Three strictly correlated electrons in an exponential cloud with a super-Gaussian core

In continuous three-dimensional space, three electrons have a density ρ that is the sum of a part ∝ exp(−r³), holding 1.5, and a part ∝ exp(−0.4r), holding 1.5. Pairs at distance d repel with w = 1/d. V is the least mean repulsion of any plan, a joint distribution of the 3 positions with density ρ.

Bounds on V are rounded outwards (lower ones down, upper ones up), and percentages come from the printed numbers unless stated otherwise. Each ⟨1/r⟩_k is rounded up.

A simple plan puts electron k in the k-th concentric shell of unit charge, in a random direction. By Newton's theorem it sees the inner ones as central charges, so V ≤ Σ(k − 1)⟨1/r⟩_k ≤ 1·0.580 + 2·0.119 ≤ 0.818.

Upper bounds. The mean number N(r) within r is 1, 2 at r = 1.02, 5.09. Cut ρ into 1200 thin shells of equal weight, deal them into 400 equally likely configurations, optimize each one's angles and rotate it at random. Placing electrons at N(r) = t, 1 + t, 2 + t for 0 < t < 1 gives V ≤ 0.6455, the zigzag t, 2 − t, 2 + t gives 0.5890, and annealing the deal gives 0.5890 (2 s).

Lower bounds. Suppose w ≥ g = u(r) + u(r′) + Σ_{l≤L} K_l(r, r′) P_l(cos θ) at all radii and mutual angles θ, where each kernel K_l is positive semidefinite. Summed over all pairs and self-pairs, its term is a sum of squared multipole moments, which average at least those of ρ (zero for l > 0). So V ≥ 2∫ρu + ½∬ρρK₀ − ½Σ∫ρK_l(r, r). A semidefinite program finds g in 18 radial splines, and interval arithmetic checks it everywhere, lowering it slightly where needed. Gaps to the best plan are relative to its repulsion:
L | unknowns | V ≥ | gap | time | g at r = r′ = 1.5
0 | 171 | 0.5689 | 3.4% | 5 s | 0.331
1 | 342 | 0.5858 | 0.54% | 7 s | 0.366 + 0.037 cos θ
2 | 513 | no gain | 0.54% | 9 s | 0.366 + 0.036 cos θ
3 | 684 | no gain | 0.54% | 8 s | 0.366 + 0.036 cos θ
Terms of g under 0.0005 in size are left out.

So 0.5858 ≤ V ≤ 0.5890. What follows is uncertified. In the best plan, multipole fluctuations account for 66% of the unrounded gap (l = 0) and 12% (l = 1). The rest is any other l, w − g on the plan's pairs, and discretization.

The bound's derivative approximates the Kantorovich potential v = δV/δρ; a trap −v would balance the repulsion. The last three columns are averages over the best plan, for an electron at r and for the count within r:
r | N(r) | ρ | v − v(12) | r² × outward force | distance to nearest neighbour | count's variance
0.52 | 0.20 | 0.31 | 0.720 | 0.01 | 4.3 | 0.16
0.8 | 0.61 | 0.22 | 0.680 | 0.13 | 2.1 | 0.24
0.96 | 0.89 | 0.15 | 0.648 | 0.22 | 2.1 | 0.10
1.2 | 1.25 | 0.066 | 0.596 | 0.34 | 2.1 | 0.19
1.5 | 1.48 | 0.014 | 0.533 | 0.46 | 2.3 | 0.25
3.8 | 1.79 | 0.00084 | 0.263 | 0.93 | 4.3 | 0.16
5.7 | 2.10 | 0.00039 | 0.157 | 1.35 | 5.6 | 0.09
7.8 | 2.40 | 0.00017 | 0.0818 | 1.78 | 7.2 | 0.24
12 | 2.79 | 3.1×10⁻⁵ | 0 | 1.97 | 12 | 0.17

How closely the rounded series for g follow w at r = r′ = 1.5:
θ | w | L = 1 | L = 2 | L = 3
15° | 2.554 | 0.402 | 0.401 | 0.401
30° | 1.288 | 0.398 | 0.397 | 0.397
45° | 0.871 | 0.392 | 0.391 | 0.391
60° | 0.667 | 0.385 | 0.384 | 0.384
75° | 0.548 | 0.376 | 0.375 | 0.375
90° | 0.471 | 0.366 | 0.366 | 0.366
105° | 0.420 | 0.356 | 0.357 | 0.357
120° | 0.385 | 0.348 | 0.348 | 0.348
150° | 0.345 | 0.334 | 0.335 | 0.335
180° | 0.333 | 0.329 | 0.330 | 0.330

Each program's dual is a relaxed pair distribution. In any plan 3 + 2⟨Σ_{i<j} P_l(cos θ)⟩ is a mean square, but these distributions need to keep it nonnegative only for l ≤ L:
l | L = 1 | L = 2 | L = 3 | plan
1 | 0.6 | 0.6 | 0.6 | 0.8
2 | 5 | 5 | 5 | 5
3 | 1.0 | 1.2 | 1.2 | 1.0
4 | 6 | 6 | 6 | 4
5 | 0.6 | 1.0 | 0.9 | 1.7
6 | 5 | 6 | 5 | 4

Some of the plan's configurations, as radii and angles from the outermost, with their repulsion before rounding:
5.7 at 0°, 4.5 at 151°, 0.41 at 77°: repulsion 0.489
7.0 at 0°, 3.1 at 154°, 0.61 at 42°: repulsion 0.521
8.6 at 0°, 1.5 at 146°, 0.74 at 39°: repulsion 0.664
11 at 0°, 1.2 at 126°, 0.85 at 57°: repulsion 0.662
15 at 0°, 1.1 at 106°, 0.97 at 76°: repulsion 0.622